Temple and Schur bounds for Mn₂Cr₂ as a butterfly

Sites 1, 2 are Mn²⁺ (s = 5/2); sites 3, 4 are Cr³⁺ (s = 3/2). H = Σ J Sᵢ·Sⱼ over 5 bonds (model values, cm⁻¹):
J = 8 on 1–4, 2–3
J = 7 on 2–4
J = 6 on 1–3
J = 2 on 1–2
Bound E(S), the lowest energy of total spin S, and find the ground state's spin.

Bounds are rounded outwards (lower ones down, upper ones up), and the squared elements w and the terms of Schur's sum are rounded up. Errors and differences come from the printed numbers.

With S(…) summing spins, H is H₀ = 2 S₁·S₂ + 7 S(1,2)·S(3,4) plus V = −S₁·S₃ + S₁·S₄ + S₂·S₃. If S(1,2) and S(3,4) have spins a and b, H₀ has Kambe's levels ε = −2.5 a(a+1) − 3.5 b(b+1) + 3.5 S(S+1) − 17.5. Piece by piece,
  −S₁·S₃ ≥ −(5/2)×(3/2) = −3.75
  S₁·S₄ ≥ −(3/2)×(5/2 + 1) = −5.25
  S₂·S₃ ≥ −(3/2)×(5/2 + 1) = −5.25
So V ≥ −3.75 − 5.25 − 5.25 = −14.25.

By Weyl, a sector's nth level is at least its nth ε − 14.25; ρ is this bound for n = 2. Its first Kambe state has ⟨H⟩ = η ≥ E, where each bond of V adds J × projection factors × the dot product of the groups it joins. V's squared elements w to other states follow from 6j symbols, and only nonzero ones are listed. Temple gives E ≥ η − Σw/(ρ − η) if η < ρ. The Schur complement gives E ≥ L if L < ρ and Σ w/(ε − 14.25 − L) ≤ η − L.

S = 2, 14 multiplets: (a, b) = (5, 3) at ε = −113.5, (4, 3) at −88.5, (3, 3) at −68.5, (4, 2) at −67.5, …
  η = −113.5 − 1×(1/2)×(1/2)×(−18) + 1×(1/2)×(1/2)×(−18) + 1×(1/2)×(1/2)×(−18) = −118, and ρ = −102.75.
  To (4, 3) at −88.5: w = (−1 + 1 − 1)²×11/24 < 0.4584
  To (4, 2) at −67.5: w = (−1 − 1 − 1)²×55/48 < 10.32
  Temple: E ≥ −118 − 10.7784/15.25 ≥ −118.707.
  Schur: L = −118.312 works, as 0.4584/15.562 + 10.32/36.562 ≤ 0.0295 + 0.2823 = 0.3118 ≤ 0.312.

S = 1, 10 multiplets: (a, b) = (4, 3) at ε = −102.5, (3, 3) at −82.5, (2, 3) at −67.5, (3, 2) at −61.5, …
  η = −102.5 − 1×(1/2)×(1/2)×(−15) + 1×(1/2)×(1/2)×(−15) + 1×(1/2)×(1/2)×(−15) = −106.25, and ρ = −96.75.
  To (3, 3) at −82.5: w = (−1 + 1 − 1)²×15/28 < 0.5358
  To (3, 2) at −61.5: w = (−1 − 1 − 1)²×15/7 < 19.29
  Temple: E ≥ −106.25 − 19.8258/9.5 ≥ −108.337.
  Schur: L = −106.922 works, as 0.5358/10.172 + 19.29/31.172 ≤ 0.0527 + 0.6189 = 0.6716 ≤ 0.672.

S = 3, 15 multiplets: (a, b) = (5, 3) at ε = −92.5, (5, 2) at −71.5, (4, 3) at −67.5, (3, 3) at −47.5, …
  η = −92.5 − 1×(1/2)×(1/2)×(−15) + 1×(1/2)×(1/2)×(−15) + 1×(1/2)×(1/2)×(−15) = −96.25, and ρ = −85.75.
  To (5, 2) at −71.5: w = (−1 − 1 + 1)²×9/8 = 1.125
  To (4, 3) at −67.5: w = (−1 + 1 − 1)²×25/24 < 1.042
  To (4, 2) at −46.5: w = (−1 − 1 − 1)²×11/12 = 8.25
  Temple: E ≥ −96.25 − 10.417/10.5 ≥ −97.243.
  Schur: L = −96.653 works, as 1.125/10.903 + 1.042/14.903 + 8.25/35.903 ≤ 0.1032 + 0.07 + 0.2298 = 0.403 ≤ 0.403.

Diagonalization certifies −118.236018 ≤ E(2) ≤ −118.236017. Errors from that upper end, relative to η − E ≈ −118 + 118.236017 = 0.236017, with Schur and Ritz keeping the lowest Kambe states exactly:
  Weyl: ≥ −127.75 (4031%)
  Temple: ≥ −118.707 (200%)
  1 state: ≥ −118.312 (32%), ≤ −118 (100%)
  2 states: ≥ −118.304 (29%), ≤ −118.017 (93%)
  3 states: ≥ −118.304 (29%), ≤ −118.017 (93%)
  5 states: ≥ −118.23639 (0.16%), ≤ −118.2339 (0.90%)
  9 states: ≥ −118.236019 (<0.01%), ≤ −118.236005 (<0.01%)

For other spins Weyl gives E(0) ≥ −103.75 from (3, 3), E(4) ≥ −78.75 from (5, 3), E(5) ≥ −43.75 from (5, 3), and no less for the rest. So S = 2 is lowest, by between −106.922 + 118.236017 = 11.314017 and −106.25 + 118.236018 = 11.986018 cm⁻¹.